Proving the ground-state spin of a linear bridge between formally e_g¹ and e_g³ ions as the hopping varies

The cluster has five orbitals and six electrons, with model parameters in eV:
- ion A: orbitals z² and x²−y² at ε = 0; U = 8, J = 1
- ligand L: orbital z at ε = −4; U = 4
- ion B: orbitals z² and x²−y² at ε = −14, with x²−y² raised by 1; U = 8, J = 1
Each atom has Σ εᵢnᵢ + U Σ nᵢ↑nᵢ↓, plus Kanamori's (U − 5J/2)nᵢnⱼ − 2J Sᵢ·Sⱼ + J(c†ᵢ↑c†ᵢ↓cⱼ↓cⱼ↑ + h.c.) for each pair of its orbitals. The hopping −t Σσ (c†ᵢσ cⱼσ + h.c.) has t = 1.5 for A(z²)–L(z) and B(z²)–L(z).

Let H(λ) be this Hamiltonian with every hopping multiplied by λ. E(S) is the finite model's lowest energy with six electrons and total spin S. Which spin is lowest at each point of 2 ≤ λ ≤ 2.4?

Lower bounds are rounded down, intervals where the spin is proved are rounded inwards, and those that contain a crossing outwards. Percentages come from the printed intervals.

Values on a grid prove nothing in between, but each E is a minimum of functions linear in λ, and so is concave. It therefore lies above the chord through any two lower bounds, between their points, and below the straight line ⟨H(λ)⟩ of any one trial state, whose slope is that state's hopping energy per unit λ. The lower bounds below come from verified Cholesky factorizations (the numbers of multiplets are 50 for S = 0 and 45 for S = 1; 0.06 s in all), and the lines from the lowest state at each point, rounded upwards.

λ | E(0) ≥ | line above E(0) | E(1) ≥ | line above E(1) | other spins ≥
2 | −28.8499 | −23.922 − 2.4639λ | −28.8357 | −23.9325 − 2.4515λ | −24.2719
2.2 | −29.3552 | −23.6652 − 2.5863λ | −29.3385 | −23.6739 − 2.5747λ | −24.6234
2.25 | −29.4852 | −23.6023 − 2.6145λ | −29.4855 | −22.4104 − 3.1444λ | −24.7119
2.4 | −29.8835 | −23.4166 − 2.6944λ | −29.9631 | −22.2282 − 3.2228λ | −24.9785

The lines above E(0) from λ = 2 and 2.2 meet at λ ≈ 2.09804, at a height of −29.0914. The nearest rival chord, under E(1), is at −29.0822 there and clears both ends too, so S = 0 on that whole interval. Between λ = 2.2 and 2.25, the chord under E(1) minus the line −23.6652 − 2.5863λ above E(0) goes from 0.01656 to −0.001125, which gives S = 0 from 2.2 up to 2.246. Between λ = 2.4 and 2.25, the chord under E(0) minus the line −22.2282 − 3.2228λ above E(1) goes from 0.07942 to −0.0057, which gives S = 1 from 2.4 down to 2.261. The points were chosen one at a time, each near the middle of a long stretch that was still open. Using every interval's chords and the lines from its two ends, they decide this much:

point added | proved | share of the range left open
2 and 2.4 | S = 0 on (2, 2.039); S = 1 on (2.276, 2.4) | 59%
2.2 | S = 0 on (2, 2.23); S = 1 on (2.264, 2.4) | 8.5%
2.25 | S = 0 on (2, 2.2482); S = 1 on (2.2499, 2.4) | 0.43%

The singlet and the triplet cross somewhere in 2.2482 ≤ λ ≤ 2.2499. At λ = 2.25 their lines' slopes are −2.6145 and −3.1444, so raising λ favours the triplet.